Confining the equilibrium size of ¹A₁ in two electrons on charges 1/3, 1, 1, 1 and 1/3 (centred tetrahedron)

Two electrons move in the continuum around fixed point charges: X(2), X(3), X(4) and X(5) form a regular tetrahedron, at a distance R from X(1) at its centre. In atomic units Ĥ = h₁ + h₂ + 1/r₁₂ + C/R, with h = −∇²/2 − (1/3)/r_X(1) − 1/r_X(2) − 1/r_X(3) − 1/r_X(4) − (1/3)/r_X(5). Here C/R is the centres' exact repulsion, so C is (1/9)/1 + 3·(1/3)/1 + 3·(1/3)/1.633 + 3·1/1.633 ≈ 3.561. The point group is C3v, with X(1) at (0, 0, 0.18)R, X(2) at (0.47, 0.82, −0.15)R and X(5) at (0, 0, 1.18)R and the others placed by symmetry. E(R) is the lowest level in ¹A₁ (totally symmetric). Where is its minimum, with the shape held fixed?

Bounds are rounded outwards (lower ones down, upper ones up), C is rounded down in the bound for small R, and each chord's constant term comes from its rounded slope. Gaps and the percentage come from the printed numbers, and the gaps are rounded up.

At each size, h is replaced by certified lower bounds on its levels, and 1/r₁₂ by the smaller (Q r₁₂ Q)⁻¹ on a set Q of orbital pairs. That is Bazley's lower bound on E, and it also gives a ρ below the next level. A normalized ψ of K correlated Gaussians gives the upper bound λ, with residual r = (Ĥ − λ)ψ. For a shift c that makes Ĥ + c positive, (Ĥ − E)(Ĥ − ρ)/(Ĥ + c) ≥ 0. This weighted form of Temple's inequality puts E within the gap μ(ρ + c)/(ρ − λ) of λ, for a certified μ ≥ ⟨r|(Ĥ + c)⁻¹|r⟩, rounded up far enough to cover the rounding of λ. An uncertified scan with a small basis locates the well and guides the choice of sizes. At R = 1.71, where ρ = −0.340 and c = 3.018:

K | λ | weighted gap
8 | −0.9447 | 0.00747·2.678/0.6047 ≤ 0.0331
16 | −0.94728 | 0.00163·2.678/0.60728 ≤ 0.00719
32 | −0.94782 | 0.000268·2.678/0.60782 ≤ 0.00119
64 | −0.947914 | 3.17×10⁻⁵·2.678/0.607914 ≤ 0.000140
128 | −0.9479250 | 3.85×10⁻⁶·2.678/0.6079250 ≤ 0.0000170

The well's lowest upper bound is U = −0.9479250, at R = 1.71. Other sizes, each with its own c, can do with fewer Gaussians where they lie well above that:

R | Bazley | ρ | K | λ | weighted gap | best lower bound L | seconds
0.5 | 0.6735 | 2.497 | 8 | 0.7323 | 0.00921·6.776/1.7647 ≤ 0.0354 | 0.6969 | 8.4
1.1 | −0.8657 | 0.102 | 16 | −0.83200 | 0.00154·3.366/0.93400 ≤ 0.00555 | −0.83755 | 8.9
1.53 | −0.9637 | −0.266 | 64 | −0.942305 | 3.11×10⁻⁵·2.707/0.676305 ≤ 0.000125 | −0.942430 | 24
1.665 | −0.9656 | −0.324 | 128 | −0.9475866 | 3.62×10⁻⁶·2.638/0.6235866 ≤ 0.0000154 | −0.9476020 | 63
1.698 | −0.9652 | −0.337 | 128 | −0.9478914 | 3.73×10⁻⁶·2.667/0.6108914 ≤ 0.0000163 | −0.9479077 | 72
1.71 | −0.9647 | −0.340 | 128 | −0.9479250 | 3.85×10⁻⁶·2.678/0.6079250 ≤ 0.0000170 | −0.9479420 | 68
1.73 | −0.9646 | −0.347 | 128 | −0.9478963 | 3.65×10⁻⁶·2.695/0.6008963 ≤ 0.0000164 | −0.9479127 | 61
1.76 | −0.9635 | −0.357 | 128 | −0.9476683 | 3.88×10⁻⁶·2.72/0.5906683 ≤ 0.0000179 | −0.9476862 | 64
1.87 | −0.9592 | −0.389 | 64 | −0.945250 | 3.36×10⁻⁵·2.607/0.556250 ≤ 0.000158 | −0.945408 | 24
2.25 | −0.9355 | −0.467 | 32 | −0.92668 | 0.000269·2.651/0.45968 ≤ 0.00156 | −0.92824 | 12
3.3 | −0.8820 | −0.591 | 8 | −0.8769 | 0.00452·2.711/0.2859 ≤ 0.0429 | −0.8820 | 8.4
3.7 | −0.8753 | −0.612 | 8 | −0.8707 | 0.00402·2.786/0.2587 ≤ 0.0433 | −0.8753 | 8.3
4 | −0.8733 | −0.618 | 64 | −0.871730 | 1.42×10⁻⁵·2.832/0.253730 ≤ 0.000159 | −0.871889 | 19
4.3 | −0.8754 | −0.625 | 8 | −0.8715 | 0.00272·2.907/0.2465 ≤ 0.0321 | −0.8754 | 10
5.2 | −0.8852 | −0.635 | 8 | −0.8827 | 0.00143·3.021/0.2477 ≤ 0.0175 | −0.8852 | 10

Scaling lengths by R turns R²Ĥ into a kinetic energy plus R times a fixed potential, so R²E is concave and lies above its chords. Between sizes a and b, R²(E − U) is therefore at least its own chord less |U|(R − a)(b − R). Give each size with L > U the reach w = R√((L − U)/|U|), rounded down. By Cauchy–Schwarz, E stays above U between two sizes whose reaches add up to more than the step between them:

R | L − U | w | w + next w, against the step
0.5 | 1.6448250 | 0.658 | 1.033 > 0.6
1.1 | 0.1103750 | 0.375 | 0.491 > 0.43
1.53 | 0.0054950 | 0.116 | 0.1467 > 0.135
1.665 | 0.0003230 | 0.0307 | 0.03795 > 0.033
1.698 | 0.0000173 | 0.00725 | —
1.71 | −0.0000170 | no reach | —
1.73 | 0.0000123 | 0.00623 | 0.03413 > 0.03
1.76 | 0.0002388 | 0.0279 | 0.1242 > 0.11
1.87 | 0.0025170 | 0.0963 | 0.4203 > 0.38
2.25 | 0.0196850 | 0.324 | 1.194 > 1.05
3.3 | 0.0659250 | 0.87 | 1.89 > 0.4
3.7 | 0.0726250 | 1.02 | 2.15 > 0.3
4 | 0.0760360 | 1.13 | 2.31 > 0.3
4.3 | 0.0725250 | 1.18 | 2.51 > 0.9
5.2 | 0.0627250 | 1.33 | —

For small R, uniting the centres and dropping the electrons' repulsion (1s², charge 11/3) gives E ≥ −121/9 + 3.5606/R, which is at least 4.35 up to R = 0.2. Its reach there is 0.472, and 1.13 > 0.3 joins it to R = 0.5. Over R ≤ 5.2, then, E is lowest between R = 1.698 and 1.73 (±0.93%), which proves a local minimum. The chords there, rounded down to R²E ≥ 2.7665178 − 3.2388275R and 2.7967991 − 3.2565359R, keep E above −0.947943 and −0.947962, so that minimum is in [−0.947962, −0.9479250]. E is at least −0.871889 at R = 4 and down to −0.8827 or less at 5.2, so a barrier separates the well from the latter size. Scaling a trial function of kinetic energy T from its own size a gives E(R) ≤ T(a/R)² + (λ − T)(a/R). That is weakest between R = 4.3 and 5.2, where T = 0.9049 and 0.9618, and keeps E below −0.866 all the way. So the barrier is between 0.0760360 and 0.081962 high. The minimum is at least 0.052038 above separated centres with one 1s electron on a charge 1 and one 1s electron on another charge 1 (−1/2 − 1/2 = −1). Bazley's bounds alone first exceed U at R = 1.1 and 2.25, going outwards.